Cutting a 14-site piece of the square lattice into fragments: lower bounds in the Hubbard model

The sites, with one orbital each, lie on a square grid:

 1   2
 3   4   5   6   7
 8   9  10  11  12
13  14

The 19 nearest-neighbour bonds are 1–2, 3–4–5–6–7, 8–9–10–11–12, 13–14, 1–3, 2–4, 3–8, 4–9, 5–10, 6–11, 7–12, 8–13 and 9–14. The Hamiltonian is H = −Σ tᵢⱼhᵢⱼ + U Σ nᵢ↑nᵢ↓, where hᵢⱼ = Σσ (c†ᵢσ cⱼσ + h.c.) hops along a bond. The hopping tᵢⱼ is 1.5 on 4–9, and 1 on the other bonds, with U = 4.

We bound E₀, the lowest energy of this finite lattice model with seven electrons, using interacting pieces of at most six sites.

Bounds are rounded outwards (lower ones down, upper ones up, after a tiny safety margin that can shift even round values), unless marked “about”. Gaps and percentages come from the printed numbers.

From above, the best determinant found gives −12.130 and a Lanczos vector of spin 1/2 over 364,364 determinants gives E₀ ≤ −13.273, with a hopping energy of −14.5. For a lower bound, put xᵢ = nᵢ − 1 and qᵢ = xᵢ²/2. Since Σxᵢ = −7, the on-site terms equal 4Σqᵢ − 14, and any multiple μ(Σxᵢ + 7) can be subtracted. If H is cut into pieces, E₀ is at least the sum of their lowest eigenvalues, each taken over all electron numbers N and spins S (Anderson's bound).

Start with the bonds. Each term is shared equally among those of the 19 pieces that contain it. Here μ = −4.2, which leaves a constant of 15.4. Like pieces share a row.

piece | how many | N, S | energy ≥
−h₁₂ + 2(q₁ + q₂) + 2.1(x₁ + x₂) | 3 | 0, 0 | −2.201
−h₁₃ + 2q₁ + (4/3)q₃ + 2.1x₁ + 1.4x₃ | 4 | 1, 1/2 | −1.934
−h₂₄ + 2q₂ + q₄ + 2.1x₂ + 1.05x₄ | 2 | 1, 1/2 | −1.863
−h₃₄ + (4/3)q₃ + q₄ + 1.4x₃ + 1.05x₄ | 4 | 1, 1/2 | −1.646
−h₃₈ + (4/3)(q₃ + q₈) + 1.4(x₃ + x₈) | 5 | 1, 1/2 | −1.734
−1.5h₄₉ + q₄ + q₉ + 1.05(x₄ + x₉) | 1 | 2, 0 | −2.542

So E₀ ≥ 15.4 − 3×2.201 − 4×1.934 − 2×1.863 − 4×1.646 − 5×1.734 − 2.542 = −20.461. The pieces' ground states disagree: ⟨q₁⟩ is 0.295 in {1, 3} but 0.500 in {1, 2} (the symmetry-averaged trial state has 0.263). Moving a little of a term to the piece where it contributes the higher energy raises the sum.

The next table tunes the shares, then adds a free-electron piece that spans the whole graph (its minimum is −Σ|one-electron levels|), and then lets overlapping pieces trade terms Sᵢ·Sⱼ, xᵢxⱼ and longer hops that cancel in the sum. Each entry has its own tuned μ.

pieces | how many | sites in each | equal | tuned | free piece | trades | gap/hopping energy | seconds
bonds | 19 | 2 | −20.18 | −19.51 | −15.45 | −15.45 | 15% | 1.9
stars (a site and its neighbours) | 14 | 3–5 | −18.94 | −16.48 | −14.94 | −14.30 | 7.1% | 2.6
connected triples | 36 | 3 | −19.37 | −18.20 | −15.12 | −14.79 | 10% | 4.9
squares | 6 | 4 | −17.28 | −17.23 | −15.03 | −14.87 | 11% | 1.4
connected sets of four | 66 | 4 | −18.90 | −17.16 | −15.03 | −14.29 | 7.0% | 38
fused squares (joined in pairs where they share a bond) | 5 | 6 | −14.67 | −14.19 | −14.13 | −13.87 | 4.1% | 9.7

For the fused squares, the three steps remove 34%, 4% and 19% of the equal shares' gap. The connected triples end above the squares, although the latter have up to four sites. Without the free piece, the tuned bonds, stars, connected triples, squares and connected sets of four do worse than simply dropping U, which gives about −15.45.

Here is a whole certificate on the fused squares, with the shares from the column “free piece” rounded. Here μ = −2.62, which leaves a constant of 4.34. Copies are images under the twofold symmetry of H. A piece's slack is its mean in the symmetry-averaged trial state less its bound.

piece | copies | N, S | energy ≥ | slack
−0.88h₁₂ − 0.9h₁₃ − 0.7h₂₄ − 0.33h₃₄ − 0.37h₃₈ − 0.39h₄₉ − 0.14h₈₉ + 4(q₁ + q₂) + 3.14q₃ + 2.11q₄ + 0.37q₈ + 0.18q₉ + 2.51x₁ + 2.4x₂ + 1.85x₃ + 0.99x₄ + 0.26x₈ + 0.21x₉ | 2 | 3, 1/2 | −3.352 | 0.120
−0.25(h₃₄ + h₈₉) − 0.1h₃₈ − 0.33(h₄₅ + h₉,₁₀) − 0.23h₄₉ − 0.26h₅,₁₀ + 0.49(q₃ + q₈) + 1.31(q₄ + q₉) + 1.27(q₅ + q₁₀) + 0.32(x₃ + x₈) + 0.66(x₄ + x₉) + 0.7(x₅ + x₁₀) | 1 | 4, 1 | −1.375 | 0.199
−0.27(h₄₅ + h₉,₁₀) − 0.07h₄₉ − 0.2(h₅₆ + h₁₀,₁₁) − 0.31h₅,₁₀ − 0.1h₆,₁₁ + 0.4(q₄ + q₉) + 1.79(q₅ + q₁₀) + 0.28(q₆ + q₁₁) + 0.21(x₄ + x₆ + x₉ + x₁₁) + 1.01(x₅ + x₁₀) | 1 | 3, 1/2 | −1.188 | 0.150
−0.65(h₅₆ + h₁₀,₁₁) − 0.15h₅,₁₀ − 0.91(h₆₇ + h₁₁,₁₂) − 0.82h₆,₁₁ − 0.98h₇,₁₂ + 0.94(q₅ + q₁₀) + 3.72(q₆ + q₁₁) + 4(q₇ + q₁₂) + 0.56(x₅ + x₁₀) + 2.3(x₆ + x₁₁) + 2.59(x₇ + x₁₂) | 1 | 2, 0 | −4.733 | 0.064
−0.12(h₁₂ + h₁₃,₁₄) − 0.1(h₁₃ + h₈,₁₃) − 0.3(h₂₄ + h₉,₁₄) − 0.28(h₃₄ + h₅,₁₀ + h₈₉) − 0.16h₃₈ − 0.4(h₄₅ + h₉,₁₀) − 0.42h₄₉ − 0.15(h₅₆ + h₁₀,₁₁) − 0.09(h₆₇ + h₁₁,₁₂) − 0.08h₆,₁₁ − 0.02h₇,₁₂ + 0.11(x₁ + x₆ + x₁₁ + x₁₃) + 0.22(x₂ + x₁₄) + 0.19(x₃ + x₈) + 0.55(x₄ + x₉) + 0.35(x₅ + x₁₀) + 0.03(x₇ + x₁₂) | 1 | free | −4.481 | 0.214

So E₀ ≥ 4.34 − 2×3.352 − 1.375 − 1.188 − 4.733 − 4.481 = −14.141. The slacks of all copies add up to 0.867, which is this certificate's gap up to rounding, and 28% of that lies in the piece on {1, 2, 3, 4, 8, 9} and its image. The best entry in the table of all the cuts gives −13.87 ≤ E₀ ≤ −13.273.